Replacing the long-range repulsion in 1,4-naphthoquinodimethane by a short-range lower bound

The molecule is C₁₂H₁₀, with the SMILES C=C1C=CC(=C)C2=CC=CC=C12. Its 12 carbons, numbered in that order, have one π orbital each, and the 13 bonds are 1–2–3–4–5–6, 7–8–9–10–11–12, 2–12, 5–7 and 7–12. The Hamiltonian is H = −t Σ hᵢⱼ + U Σ nᵢ↑nᵢ↓ + Σ Vᵢⱼ(nᵢ − 1)(nⱼ − 1), where hᵢⱼ = Σσ (c†ᵢσ cⱼσ + h.c.) hops along a bond. Here t = 2.4 eV and U = 11.26 eV. The geometry is idealized as flat, with bonds of 1.4 Å, regular rings and radial bonds from the rings. The last sum has each pair of atoms once. At r Å apart, Vᵢⱼ is Ohno's form U/√(1 + (Ur/14.4)²) rounded to 0.01 eV, which at the shortest distances gives 7.59 eV at 1.40 Å, 5.25 eV at 2.425 Å and 4.68 eV at 2.80 Å.

E₀ is the lowest energy of this finite Pariser–Parr–Pople model with 12 π electrons. How much of the repulsion can a short-range model keep, while staying below it as an operator?

Bounds are rounded outwards (lower ones down, upper ones up), and the uniform repulsion W is rounded down. Errors come from the printed numbers.

Up to one-body terms the repulsion is ½Σᵢⱼ Vᵢⱼnᵢnⱼ, with Vᵢᵢ = U. Its rows for inequivalent atoms are:
atom 1: 11.26, 7.59, 5.25, 3.67, 3.28, 2.51, 3.67, 2.87, 2.77, 3.28, 4.68, 5.25
atom 2: 7.59, 11.26, 7.59, 5.25, 4.68, 3.28, 5.25, 3.67, 3.28, 3.67, 5.25, 7.59
atom 3: 5.25, 7.59, 11.26, 7.59, 5.25, 3.67, 4.68, 3.28, 2.77, 2.87, 3.67, 5.25
atom 7: 3.67, 5.25, 4.68, 5.25, 7.59, 5.25, 11.26, 7.59, 5.25, 4.68, 5.25, 7.59
atom 8: 2.87, 3.67, 3.28, 3.67, 5.25, 4.68, 7.59, 11.26, 7.59, 5.25, 4.68, 5.25
atom 9: 2.77, 3.28, 2.77, 2.87, 3.67, 3.28, 5.25, 7.59, 11.26, 7.59, 5.25, 4.68

Put xᵢ = nᵢ − 1, so that Σxᵢ = 0; all eigenvalues below are on such neutral vectors. If V − W is positive semidefinite on them, dropping ½x·(V − W)x can only lower the energy. This is Onsager's argument, and it leaves the repulsion W and a one-body potential. The simpler model's ground state, tried in the full H, also gives an upper bound. A uniform on-site W can be as large as V's least eigenvalue, 1.553 eV, whose charge pattern is (0.11, −0.35, 0.22, −0.22, 0.35, −0.11, −0.48, 0.25, −0.18, 0.18, −0.25, 0.48). With W = 1.55 eV, the dropped term's mean in H's numerical ground state is spread over V's eigenvectors as follows.

eigenvalue v | ⟨x²⟩ along it | ½(v − 1.55)⟨x²⟩
1.553 | 0.8093 | 0.001
2.168 | 0.7334 | 0.227
2.258 | 0.5830 | 0.206
2.959 | 0.5663 | 0.399
3.338 | 0.4992 | 0.446
4.083 | 0.4899 | 0.620
6.886 | 0.2298 | 0.613
7.174 | 0.2298 | 0.646
7.884 | 0.2208 | 0.699
14.983 | 0.1201 | 0.807
17.471 | 0.0644 | 0.513

A small semidefinite program then chooses, for each of three ranges, a W that is positive semidefinite on neutral vectors and makes that mean nearly least, and V − W ⪰ 0 is checked exactly after rounding. The table has one entry of each symmetry class where some W isn't 0.

atom or pair | V | W on-site | W up to one bond | W up to two bonds
1 | 11.26 | 5.29 | 4.99 | 6.39
2 | 11.26 | 0.14 | 3.52 | 5.27
3 | 11.26 | 2.67 | 4.39 | 5.60
7 | 11.26 | 1.26 | 3.43 | 4.63
8 | 11.26 | 1.66 | 4.19 | 5.16
9 | 11.26 | 2.01 | 4.84 | 7.30
1–2 | 7.59 | 0 | 0.96 | 2.58
2–3 | 7.59 | 0 | 0.95 | 2.23
2–12 | 7.59 | 0 | 1.01 | 1.82
3–4 | 7.59 | 0 | 1.51 | 2.06
7–8 | 7.59 | 0 | 0.99 | 1.52
7–12 | 7.59 | 0 | 0.80 | 1.62
8–9 | 7.59 | 0 | 1.47 | 2.85
9–10 | 7.59 | 0 | 1.61 | 3.78
1–3 | 5.25 | 0 | 0 | 1.08
1–12 | 5.25 | 0 | 0 | 0.36
2–4 | 5.25 | 0 | 0 | 0.26
2–7 | 5.25 | 0 | 0 | 0.39
2–11 | 5.25 | 0 | 0 | 0.24
3–12 | 5.25 | 0 | 0 | 0.31
7–9 | 5.25 | 0 | 0 | 0.30
7–11 | 5.25 | 0 | 0 | 0.13
8–10 | 5.25 | 0 | 0 | 0.89

Each interacting model's energy is certified by Barta's inequality in Lieb's cone of spin-reflection-positive states, in about 5.7 s. The best determinant found, which breaks spin symmetry with |n↑ − n↓| up to 0.57, gives −25.607 eV, which is 1.789 eV above the last row's upper bound. Errors are measured from that bound, as shares of this correlation energy.

W | largest eigenvalue of V − W | dropped term's mean in H's state | Σ⟨nᵢ↑nᵢ↓⟩ in the simpler model | E₀ ≥ | E₀ ≤ | lower bound's error
none (Hartree) | 17.47 | 8.701 | 3.00 | −37.920 | −25.162 | 588%
uniform on-site | 15.92 | 5.177 | 2.70 | −33.500 | −26.157 | 341%
on-site | 15.44 | 4.154 | 2.52 | −32.227 | −26.522 | 270%
up to one bond | 10.74 | 1.788 | 2.41 | −29.372 | −27.162 | 110%
up to two bonds | 6.28 | 0.905 | 2.34 | −28.361 | −27.327 | 54%
all of V | 0.00 | 0.000 | 2.27 | −27.397 | −27.396 | –

Cutting V off in the fluctuations x, while keeping the one-body potential, isn't safe. Taking U alone or U and the bonds' Vᵢⱼ as W leaves least eigenvalues of −9.71 and −11.70 eV in V − W, and gives energies of about −15.701 and −40.535 eV, the first of which is above E₀.